A lower bound worked in full for the pentadienyl cation (C₅H₇⁺) with C1–H2 at 1.3 Å, (4e, 4o)

The model geometry is planar C2v, with these bond lengths in Å: C1–C2, C4–C5 1.36; C2–C3, C3–C4 1.40; C1–H1, C5–H7 1.08; C1–H2, C5–H6 1.08; C2–H3, C4–H5 1.08; C3–H4 1.09. Angles: C4–C3–C2 124°, C1–C2–C3 122°, H3–C2–C3 118°, H1–C1–C2 121°, H2–C1–C2 122°. Dihedrals: C4–C3–C2–C1 180°, H1–C1–C2–C3 180°. From there C1–H2 is set to 1.3 Å, the pieces moving rigidly. H is the Coulomb Hamiltonian of 4 electrons in the 4 natural orbitals of a ¹A′ CASSCF/6-31G solution, with 16 inner orbitals (15 a′, 1 a″) kept full.

Orbitals (Cs labels; main atomic weights):
1 (a′): σ(C1–H2); H2 1s 43%, C1 2p 42%
2 (a″): π(C1–C2, C2–C3); C2 2p 50%, C1 2p 37%
3 (a″): π*(C1–C2); C1 2p 63%, C2 2p 26%
4 (a′): σ*(C1–H2); H2 1s 56%, C1 2p 28%

With E_pq = Σ_σ a†_pσ a_qσ, and leaving out the constant energy of the nuclei and inner orbitals, H = Σ h_pq E_pq + ½ Σ (pq|rs)(E_pq E_rs − δ_qr E_ps). The integrals below, rounded to whole millihartrees (mEh), define this finite model, whose lower bounds say nothing about the continuum. Those not related to them by permutation symmetry are zero.
h₁₁ = −2024, h₂₂ = −1617, h₃₃ = −1488, h₄₄ = −1403, h₁₄ = 145, h₂₃ = 187
(11|11) = 618, (22|22) = 403, (33|33) = 451, (44|44) = 645, (11|22) = 319, (11|33) = 389, (11|44) = 610, (22|33) = 403, (22|44) = 322, (33|44) = 397
(12|12) = 12, (13|13) = 25, (14|14) = 171, (23|23) = 120, (24|24) = 9, (34|34) = 21
(11|14) = −10, (11|23) = −110, (12|13) = −17, (12|24) = −9, (12|34) = 14, (13|24) = 13, (13|34) = −21, (14|22) = −70, (14|23) = 44, (14|33) = −101, (14|44) = −1, (23|33) = −64, (23|44) = −116, (24|34) = −14

Enclose its lowest singlet energy E by a trial state and a certificate short enough to check.

Energy bounds are rounded outwards (lower ones down, upper ones up), and floors on eigenvalues and the certificate's constant are rounded down. Gaps come from the printed energies.

The determinant Φ with occupations |2200⟩ has E₀ = 2h₁₁ + 2h₂₂ + (11|11) + (22|22) + 4(11|22) − 2(12|12) = −5009. These orthogonal functions have its spin:
E₃₂²Φ/2, with coupling to Φ (23|23) = 120, lies −2h₂₂ + 2h₃₃ − (22|22) + (33|33) − 4(11|22) + 4(11|33) + 2(12|12) − 2(13|13) = 560 above it
E₄₁²Φ/2, with coupling to Φ (14|14) = 171, lies −2h₁₁ + 2h₄₄ − (11|11) + (44|44) − 4(11|22) + 4(22|44) + 2(12|12) − 2(24|24) = 1287 above it
E₃₂E₄₁Φ, with squared norm 4 and coupling to Φ −2(13|24) + 4(14|23) = 150
E₃₁²E₄₂²Φ/4, with coupling to Φ 0
On Φ and these, H − E₀ has the lower triangle [0; 120, 560; 171, 0, 1287; 150, 148, 148, 4698; 0, 171, 120, 150, 1869]. The coefficients 1, −0.2, −0.13, −0.02, 0.03 give E ≤ −5009 − 51.9628/1.0594 ≤ −5058.04. Full CI, which is numerically exact, gives E ≤ −5060.000, so the correlation energy E₀ − E is 51.000 mEh.

On 4 electrons, H is a sum over pairs of K = (h + h′)/3 + v, where h and h′ act on the pair's two electrons and v is their repulsion. A singlet has on average 3 singlet and 3 triplet pairs. Each costs at least K's lowest eigenvalue for its spin (the D condition). The normalized pair 11 has 2×(−2024)/3 + 618 = −731.3, and 12 has (−2024 − 1617)/3 + 319 ± 12. Here are K's blocks, as rounded lower triangles, each with a floor on its eigenvalues that was proved by exact elimination.
Singlet 11, 14, 22, 23, 33, 44: [−731.3; 54.2, −361.3; 12.0, −12.7, −675.0; −24.0, 27.0, 88.2, −512.0; 25.0, −29.7, 120.0, −2.4, −541.0; 171.0, 66.9, 9.0, −19.8, 21.0, −290.3] ≥ −795.8
Singlet 12, 13, 24, 34: [−882.7; −64.7, −756.7; −30.7, 58.0, −675.7; 57.0, −73.7, −67.7, −545.7] ≥ −911.9
Triplet 12, 13, 24, 34: [−906.7; −30.7, −806.7; 12.7, −30.0, −693.7; −31.0, 31.7, −39.7, −587.7] ≥ −916.9
Triplet 14, 23: [−703.3; 1.0, −752.0] ≥ −752.1
So E ≥ −3×911.9 − 3×916.9 = −5486.4, a gap of 836% of the correlation energy.

Holes give the Q condition. The full shell has the Fock elements F₁₁ = −2024 + 618 + 2×319 − 12 + 2×389 − 25 + 2×610 − 171 = 1022, F₂₂ = −1617 + 403 + 2×319 − 12 + 2×403 − 120 + 2×322 − 9 = 733, F₃₃ = −1488 + 451 + 2×389 − 25 + 2×403 − 120 + 2×397 − 21 = 1175, F₄₄ = −1403 + 645 + 2×610 − 171 + 2×322 − 9 + 2×397 − 21 = 1699, F₁₄ = −178 and F₂₃ = −298, and the energy tr(h + F) = −1903. Its 4 holes have −F for h and the same repulsion, and form 3 singlet and 3 triplet pairs.
Singlet 11, 14, 22, 23, 33, 44: [−63.3; 69.8, −126.0; 12.0, −12.7, −85.7; −24.0, 27.0, 140.5, −113.0; 25.0, −29.7, 120.0, 50.0, −332.3; 171.0, 82.5, 9.0, −19.8, 21.0, −487.7] ≥ −557.3
Singlet 12, 13, 24, 34: [−254.0; −27.7, −318.3; −19.7, 58.0, −479.7; 57.0, −62.7, −30.7, −540.0] ≥ −566.6
Triplet 12, 13, 24, 34: [−278.0; 6.3, −368.3; 1.7, −30.0, −497.7; −31.0, 20.7, −2.7, −582.0] ≥ −587.2
Triplet 14, 23: [−468.0; 1.0, −353.0] ≥ −468.1
So E ≥ −1903 − 3×566.6 − 3×587.2 = −5364.4, a gap of 597%.

Subtracting squares first does better. Let γ_pq = ⟨E_pq⟩ and Γ_pq,rs = Σ_στ ⟨a†_pσ a†_qτ a_sτ a_rσ⟩ = Γ_qp,sr = Γ_rs,pq in a real state, so that ⟨H⟩ = Σ h_pq γ_pq + ½ Σ (pr|qs) Γ_pq,rs. ‖B‖² is ⟨B†B⟩ summed over any spin components, P†_pq = a†_p↑a†_q↓ + a†_q↑a†_p↓ (one term if p = q), and σ_pq = a†_p σ a_q with Pauli's matrices.
s₁ = ‖P†₂₂ + 0.42P†₂₃ + 0.19P†₃₃‖² = 1.3889 − 1.1764γ₂₂ − 0.2125γ₃₃ − 0.9996γ₂₃ + 0.5Γ₂₂,₂₂ + 0.1764Γ₂₃,₂₃ + 0.1764Γ₂₃,₃₂ + 0.01805Γ₃₃,₃₃ + 0.84Γ₂₂,₂₃ + 0.19Γ₂₂,₃₃ + 0.1596Γ₂₃,₃₃
s₂ = ‖P†₁₄ + 0.75P†₁₁ + 0.07P†₄₄‖² = 2.5674 − 1.5625γ₁₁ − 1.0049γ₄₄ − 1.64γ₁₄ + 0.28125Γ₁₁,₁₁ + Γ₁₄,₁₄ + Γ₁₄,₄₁ + 0.00245Γ₄₄,₄₄ + 1.5Γ₁₁,₁₄ + 0.0525Γ₁₁,₄₄ + 0.14Γ₁₄,₄₄
s₃ = ‖E₁₃ − 0.32E₁₂ − 0.31E₄₃‖² = 0.1024γ₂₂ + 1.0961γ₃₃ − 0.64γ₂₃ + 0.1024Γ₁₂,₂₁ + Γ₁₃,₃₁ + 0.0961Γ₃₄,₄₃ − 0.64Γ₁₂,₃₁ + 0.1984Γ₁₃,₂₄ − 0.62Γ₁₃,₃₄
s₄ = ‖E₁₄ + 0.82E₂₃ + 0.24E₃₂ + 0.19E₄₁‖² = 0.0361γ₁₁ + 0.0576γ₂₂ + 0.6724γ₃₃ + γ₄₄ + 1.0361Γ₁₄,₄₁ + 0.73Γ₂₃,₃₂ + 0.38Γ₁₁,₄₄ + 0.7916Γ₁₂,₄₃ + 1.7312Γ₁₃,₄₂ + 0.3936Γ₂₂,₃₃
s₅ = ‖P†₁₁ + 0.41P†₂₂ + 0.13P†₃₃ + 0.13P†₄₄‖² = 1.2019 − γ₁₁ − 0.1681γ₂₂ − 0.0169γ₃₃ − 0.0169γ₄₄ + 0.5Γ₁₁,₁₁ + 0.08405Γ₂₂,₂₂ + 0.00845Γ₃₃,₃₃ + 0.00845Γ₄₄,₄₄ + 0.41Γ₁₁,₂₂ + 0.13Γ₁₁,₃₃ + 0.13Γ₁₁,₄₄ + 0.0533Γ₂₂,₃₃ + 0.0533Γ₂₂,₄₄ + 0.0169Γ₃₃,₄₄
s₆ = ‖E₁₂ − 0.91E₃₄ + 0.67E₄₃ − 0.57E₂₁‖² = 0.3249γ₁₁ + γ₂₂ + 0.4489γ₃₃ + 0.8281γ₄₄ + 1.3249Γ₁₂,₂₁ + 1.277Γ₃₄,₄₃ − 1.14Γ₁₁,₂₂ + 2.3774Γ₁₃,₂₄ − 2.5838Γ₁₄,₂₃ − 1.2194Γ₃₃,₄₄
s₇ = ‖E₁₄ + 0.13E₄₁ − 0.12E₃₃ + 0.07E₃₂‖² = 0.0169γ₁₁ + 0.0049γ₂₂ + 0.0144γ₃₃ + γ₄₄ − 0.0168γ₂₃ + 1.0169Γ₁₄,₄₁ + 0.0049Γ₂₃,₃₂ + 0.0144Γ₃₃,₃₃ + 0.26Γ₁₁,₄₄ + 0.14Γ₁₂,₄₃ + 0.0182Γ₁₃,₄₂ − 0.2712Γ₁₃,₄₃ − 0.0168Γ₂₃,₃₃
s₈ = ‖σ₁₄ + 0.22σ₂₃ − 0.14σ₄₁ − 0.08σ₃₂‖² = 0.0588γ₁₁ + 0.0192γ₂₂ + 0.1452γ₃₃ + 3γ₄₄ − 2.0392Γ₁₄,₁₄ − 1.0196Γ₁₄,₄₁ − 0.1096Γ₂₃,₂₃ − 0.0548Γ₂₃,₃₂ + 0.84Γ₁₁,₄₄ + 0.4432Γ₁₂,₃₄ + 0.2216Γ₁₂,₄₃ − 0.9248Γ₁₃,₂₄ − 0.4624Γ₁₃,₄₂ + 0.1056Γ₂₂,₃₃
s₉ = ‖P†₁₁ − 0.49P†₂₃ + 0.13P†₄₄‖² = 1.4971 − γ₁₁ − 0.2401γ₂₂ − 0.2401γ₃₃ − 0.0169γ₄₄ + 0.5Γ₁₁,₁₁ + 0.2401Γ₂₃,₂₃ + 0.2401Γ₂₃,₃₂ + 0.00845Γ₄₄,₄₄ − 0.98Γ₁₁,₂₃ + 0.13Γ₁₁,₄₄ − 0.1274Γ₂₃,₄₄
s₁₀ = ‖E₂₄ − 0.25E₂₁ − 0.22E₃₄‖² = 0.0625γ₁₁ + 1.0484γ₄₄ − 0.5γ₁₄ + 0.0625Γ₁₂,₂₁ + Γ₂₄,₄₂ + 0.0484Γ₃₄,₄₃ − 0.5Γ₁₂,₂₄ + 0.11Γ₁₃,₂₄ − 0.44Γ₂₄,₄₃

In ⟨H⟩ − 243.7s₁ − 65.7s₂ − 49.4s₃ − 58s₄ − 91s₅ − 24s₆ − 200s₇ − 53s₈ − 36.1s₉ − 32s₁₀, these coefficients change:
constant: −1.3889×243.7 − 2.5674×65.7 − 1.2019×91 − 1.4971×36.1 ≥ −670.58
γ₁₁: −2024 + 1.5625×65.7 − 0.0361×58 + 91 − 0.3249×24 − 0.0169×200 − 0.0588×53 + 36.1 − 0.0625×32 ≈ −1812.63
γ₂₂: −1617 + 1.1764×243.7 − 0.1024×49.4 − 0.0576×58 + 0.1681×91 − 24 − 0.0049×200 − 0.0192×53 + 0.2401×36.1 ≈ −1340.74
γ₃₃: −1488 + 0.2125×243.7 − 1.0961×49.4 − 0.6724×58 + 0.0169×91 − 0.4489×24 − 0.0144×200 − 0.1452×53 + 0.2401×36.1 ≈ −1540.5
γ₄₄: −1403 + 1.0049×65.7 − 58 + 0.0169×91 − 0.8281×24 − 200 − 3×53 + 0.0169×36.1 − 1.0484×32 ≈ −1805.25
γ₁₄: 290 + 1.64×65.7 + 0.5×32 ≈ 413.75
γ₂₃: 374 + 0.9996×243.7 + 0.64×49.4 + 0.0168×200 ≈ 652.58
Γ₁₁,₁₁: 309 − 0.28125×65.7 − 0.5×91 − 0.5×36.1 ≈ 226.97
Γ₁₂,₂₁: 12 − 0.1024×49.4 − 1.3249×24 − 0.0625×32 ≈ −26.86
Γ₁₃,₃₁: 25 − 49.4 = −24.4
Γ₁₄,₁₄: 610 − 65.7 + 2.0392×53 ≈ 652.38
Γ₁₄,₄₁: 171 − 65.7 − 1.0361×58 − 1.0169×200 + 1.0196×53 ≈ −104.14
Γ₂₂,₂₂: 201.5 − 0.5×243.7 − 0.08405×91 ≈ 72
Γ₂₃,₂₃: 403 − 0.1764×243.7 + 0.1096×53 − 0.2401×36.1 ≈ 357.15
Γ₂₃,₃₂: 120 − 0.1764×243.7 − 0.73×58 − 0.0049×200 + 0.0548×53 − 0.2401×36.1 ≈ 27.93
Γ₂₄,₄₂: 9 − 32 = −23
Γ₃₃,₃₃: 225.5 − 0.01805×243.7 − 0.00845×91 − 0.0144×200 ≈ 217.45
Γ₃₄,₄₃: 21 − 0.0961×49.4 − 1.277×24 − 0.0484×32 ≈ −15.94
Γ₄₄,₄₄: 322.5 − 0.00245×65.7 − 0.00845×91 − 0.00845×36.1 ≈ 321.27
Γ₁₁,₁₄: −20 − 1.5×65.7 = −118.55
Γ₁₁,₂₂: 12 − 0.41×91 + 1.14×24 = 2.05
Γ₁₁,₂₃: −34 + 0.98×36.1 ≈ 1.38
Γ₁₁,₃₃: 25 − 0.13×91 = 13.17
Γ₁₁,₄₄: 171 − 0.0525×65.7 − 0.38×58 − 0.13×91 − 0.26×200 − 0.84×53 − 0.13×36.1 ≈ 32.47
Γ₁₂,₂₄: −18 + 0.5×32 = −2
Γ₁₂,₃₁: −34 + 0.64×49.4 ≈ −2.38
Γ₁₂,₃₄: 26 − 0.4432×53 ≈ 2.51
Γ₁₂,₄₃: 88 − 0.7916×58 − 0.14×200 − 0.2216×53 ≈ 2.34
Γ₁₃,₂₄: 28 − 0.1984×49.4 − 2.3774×24 + 0.9248×53 − 0.11×32 ≈ 6.64
Γ₁₃,₃₄: −42 + 0.62×49.4 ≈ −11.37
Γ₁₃,₄₂: 88 − 1.7312×58 − 0.0182×200 + 0.4624×53 ≈ 8.46
Γ₁₃,₄₃: −202 + 0.2712×200 = −147.76
Γ₁₄,₂₃: 28 + 2.5838×24 ≈ 90.01
Γ₁₄,₄₄: −2 − 0.14×65.7 ≈ −11.2
Γ₂₂,₂₃: −0.84×243.7 ≈ −204.71
Γ₂₂,₃₃: 120 − 0.19×243.7 − 0.3936×58 − 0.0533×91 − 0.1056×53 ≈ 40.42
Γ₂₂,₄₄: 9 − 0.0533×91 ≈ 4.15
Γ₂₃,₃₃: −128 − 0.1596×243.7 + 0.0168×200 ≈ −163.53
Γ₂₃,₄₄: −28 + 0.1274×36.1 ≈ −23.4
Γ₂₄,₄₃: −28 + 0.44×32 = −13.92
Γ₃₃,₄₄: 21 − 0.0169×91 + 1.2194×24 ≈ 48.73
Sharing each, unrounded, among its equal moments gives new integrals, and a new K.
Singlet 11, 14, 22, 23, 33, 44: [−754.48; 13.69, −657.72; 2.05, −12.73, −749.83; 0.97, 58.01, 9.06, −575.34; 13.17, −29.70, 40.42, 38.18, −592.10; 32.47, 89.60, 4.15, −16.55, 48.73, −560.97] ≥ −760.04
Singlet 12, 13, 24, 34: [−758.98; −2.43, −753.11; −2.04, 7.55, −749.67; 2.43, −10.61, −14.20, −734.20] ≥ −760.05
Triplet 12, 13, 24, 34: [−705.27; −0.04, −704.31; 0.04, −0.91, −703.67; 0.08, −0.76, −0.28, −702.31] ≥ −705.28
Triplet 14, 23: [−449.45; 32.01, −631.19] ≥ −636.67
So E ≥ −670.58 − 3×760.05 − 3×705.28 = −5066.57, a gap of 13%, and with the short trial state −5066.57 ≤ E ≤ −5058.04.

What each square buys, with the weights optimized afresh each time:
square | E ≥ with those up to it | E ≥ with all but it
s₁ | −5214.7 | −5271
s₂ | −5151.8 | −5139.9
s₃ | −5140.0 | −5106.6
s₄ | −5125.3 | −5099.6
s₅ | −5118.0 | −5105.8
s₆ | −5096.4 | −5100.6
s₇ | −5088.5 | −5082.4
s₈ | −5085.2 | −5085.9
s₉ | −5073.9 | −5082.2
s₁₀ | −5066.2 | −5073.9

A semidefinite program over all squares of aa, a†a† and a†a (DQG) certifies −5062.32 (a gap of 4.5%, in 0.06 s). Adding T1 and T2′, the sums of two squares of cubic operators whose three-electron terms cancel, gives −5060.020 (a gap of 0.039%, in 0.1 s).